Ising model on the square-kagome lattice, with J₁, J₂, J₄ and J₅

The infinite square-kagome lattice has sites (−1,−1), (1,−1), (−1,1), (1,1) of type A and (3,0), (0,3) of type B, repeated with periods (6,0) and (0,6), with metric R² = x² + y². Each site has a spin σ = ±1, and H = Σ J σᵢσⱼ, counting each pair once, with couplings labelled by symmetry class.

class | R² | example | pairs per site
1 | 4 | (−1,1) to (1,1), A–A | 2/3
2 | 5 | (1,1) to (3,0), A–B | 4/3
4 | 16 | (1,1) to (5,1), A–A | 2/3
5 | 17 | (1,1) to (−3,0), A–B | 4/3

Bound the ground-state energy per site, E₀, for (J₁, J₂, J₄, J₅) = (10, −11, 3, 10), (10, 10, 6, −11), (2, 2, −2, −1), (−5, −3, 3, 1) and (4, 1, −1, 2).

With spatial averages C = ⟨σᵢσⱼ⟩, the energy per site is E = (2/3)J₁C₁ + (4/3)J₂C₂ + (2/3)J₄C₄ + (4/3)J₅C₅. An inequality that holds in every state of a small cluster can be averaged over all the cluster's symmetry images. That makes it a linear constraint on these moments in any configuration, periodic or not. Below, a, b, c, … are the values on a cluster's sites, in order, and brackets give the classes of their pairs. Each step adds a constraint that the last optimum violates, and minimizes E again. The steps were picked from a wider search, with the final certificate known.

For (10, −11, 3, 10), E = (20/3)C₁ − (44/3)C₂ + 2C₄ + (40/3)C₅. Term by term, E ≥ −110/3 at the moments (C₁, C₂, C₄, C₅) = (−1, 1, −1, −1).
On the triangle a (1,−1), b (3,0), c (1,1) [ac in class 1; ab, bc in 2], ⟨(a−b+c)²⟩ = 3 + 2C₁ − 4C₂ ≥ 1, as the sum is odd, so L₁ = 1 + C₁ − 2C₂ ≥ 0. It was −2 at the last optimum; now linear programming gives E ≥ −70/3 at (1, 1, −1, −1).
On the triangle a (3,0), b (1,1), c (5,1) [ab, ac in 2; bc in 4], (b+c−a)² ≥ 1 gives L₂ = 1 − 2C₂ + C₄ ≥ 0. It was −2; now E ≥ −22 at (−1, 0, −1, −1).
On (1,−1), (−3,0), (1,1) [ac in 1; ab, bc in 5], (a+b+c)² ≥ 1 gives L₃ = 1 + C₁ + 2C₅ ≥ 0. It was −2; now E ≥ −58/3 at (1, 1, 1, −1).
On (3,0), (−1,1), (1,1) [bc in 1; ac in 2; ab in 5], (a+b−c)² ≥ 1 gives L₄ = 1 − C₁ − C₂ + C₅ ≥ 0. It was −2; now E ≥ −14 at (0, 1/2, 0, −1/2).
The certificate is E + 14 = 4L₁ + 2L₂ + (16/3)L₃ + (8/3)L₄, in which no term is negative. From above, a search of periodic cells suggests σ = −1 only at (1,−1), (3,0), (1,1), (0,3), (−1,5), (1,5), with periods (6,6), (6,−6) (12-site cell). Per cell 4 of 8, 4 of 16, 4 of 8 and 12 of 16 pairs are antiparallel, which matches the optimum, so E₀ = −14.
Relative to the ordering energy (a uniformly random configuration’s energy minus this one’s), 14, the gap went 162%, 67%, 57%, 38%, 0, and dropping one constraint reopens it to 38% (L₁), 14% (L₂), 57% (L₃) or 38% (L₄). In this structure (1,5), (1,11), (5,1) and (5,7) and their periodic copies can each change at no cost, and no two share a term, so the residual entropy is at least (1/3) ln 2 per site.

For (10, 10, 6, −11), E = (20/3)C₁ + (40/3)C₂ + 4C₄ − (44/3)C₅. With L₁ to L₄, E ≥ −116/3 at (−1, −1, −1, 1).
On the sites of L₃, (a−b+c)² ≥ 1 gives L₅ = 1 + C₁ − 2C₅ ≥ 0. It was −2; now E ≥ −76/3 at (1, −1, −1, 1).
On the sites of L₂, (a+b+c)² ≥ 1 gives L₆ = 1 + 2C₂ + C₄ ≥ 0. It was −2; now E ≥ −52/3 at (1, −1, 1, 1).
On the sites of L₄, (a−b+c)² ≥ 1 gives L₇ = 1 − C₁ + C₂ − C₅ ≥ 0. It was −2; now E ≥ −148/9 at (−1/3, −1, 1, 1/3).
On the sites of L₁, (a+b+c)² ≥ 1 gives L₈ = 1 + C₁ + 2C₂ ≥ 0. It was −4/3; now E ≥ −14 at (0, −1/2, 0, 1/2).
The certificate is E + 14 = (13/2)L₅ + 4L₆ + (5/3)L₇ + (11/6)L₈. Take σ = −1 only where x − y ≡ 2, 4, 9 mod 12 (12-site cell). Per cell 4 of 8, 12 of 16, 4 of 8 and 4 of 16 pairs are antiparallel, which matches the optimum, so E₀ = −14.
Relative to the ordering energy, 14, the gap went 176%, 81%, 24%, 17%, 0, and dropping one constraint reopens it to 81% (L₅), 29% (L₆), 24% (L₇) or 17% (L₈). For general couplings the multipliers are (J₁ − J₂ + J₄ − 3J₅)/6 on L₅, 2J₄/3 on L₆, (J₂ − J₁ − J₄ − J₅)/3 on L₇ and (J₁ + 3J₂ − 3J₄ + J₅)/6 on L₈. Varying J₄ alone, the proof holds for 0 ≤ J₄ ≤ 29/3. Below 0 the structure is beaten by σ = −1 only where y ≡ 0, 3 mod 4 (12-site cell), with moments (0, −1/2, 1, 1/2).

For (2, 2, −2, −1), E = (4/3)C₁ + (8/3)C₂ − (4/3)C₄ − (4/3)C₅. With L₁ to L₈, E ≥ −10/3 at (0, −1/2, 1, 1/2).
The certificate is E + 10/3 = (1/2)L₅ + (1/3)L₇ + (7/6)L₈ + (4/3)(1 − C₄). Take σ = −1 only where y ≡ 0, 3 mod 4 (12-site cell). Per cell 4 of 8, 12 of 16, 0 of 8 and 4 of 16 pairs are antiparallel, which matches the optimum, so E₀ = −10/3.
Relative to the ordering energy, 10/3, dropping one constraint reopens the gap to 20% (L₅), 20% (L₇) or 60% (L₈). In this structure (3,0) and (3,6) and their periodic copies can each change at no cost, and no two share a term, so the residual entropy is at least (1/6) ln 2 per site.

For (−5, −3, 3, 1), E = −(10/3)C₁ − 4C₂ + 2C₄ + (4/3)C₅. With L₁ to L₈, E ≥ −16/3 at (1, 0, −1, 0).
The certificate is E + 16/3 = (4/3)L₂ + (4/3)L₄ + 2(1 − C₁) + (2/3)(1 + C₄). Take σ = −1 only where x + y ≡ 0, 2, 3, 10 mod 12 (12-site cell). Per cell 0 of 8, 8 of 16, 8 of 8 and 8 of 16 pairs are antiparallel, which matches the optimum, so E₀ = −16/3.
Relative to the ordering energy, 16/3, dropping one constraint reopens the gap to 50% (L₂) or 25% (L₄). For general couplings the multipliers are (−2J₂ − 2J₅)/3 on L₂, 4J₅/3 on L₄, (−2J₁ − 4J₅)/3 on (1 − C₁) and (2J₂ + 2J₄ + 2J₅)/3 on (1 + C₄). Varying J₄ alone, the proof holds for J₄ ≥ 2. Below 2 the structure is beaten by σ = +1 everywhere, with moments (1, 1, 1, 1).

For (4, 1, −1, 2), E = (8/3)C₁ + (4/3)C₂ − (2/3)C₄ + (8/3)C₅. With L₁ to L₈, E ≥ −10/3 at (−1, 0, 1, 0).
The certificate is E + 10/3 = (4/3)L₃ + (2/3)L₈ + (2/3)(1 + C₁) + (2/3)(1 − C₄). Take σ = +1 only at (−1,−1), (1,1), (5,1), (0,3), (1,5), with periods (6,6), (6,−6) (12-site cell). Per cell 8 of 8, 8 of 16, 0 of 8 and 8 of 16 pairs are antiparallel, which matches the optimum, so E₀ = −10/3.
Relative to the ordering energy, 10/3, dropping one constraint reopens the gap to 80% (L₃) or 40% (L₈). The simpler choice of σ = −1 only where 2x − y ≡ 0, 1, 5 mod 6 (6-site cell) has moments (−1, 0, −1, 0), so the certificate's nonzero term is 1 − C₄ = 2, and it lies (2/3)·2 = 4/3 above the lower bound.

The searches whose results were kept took 0.3 s.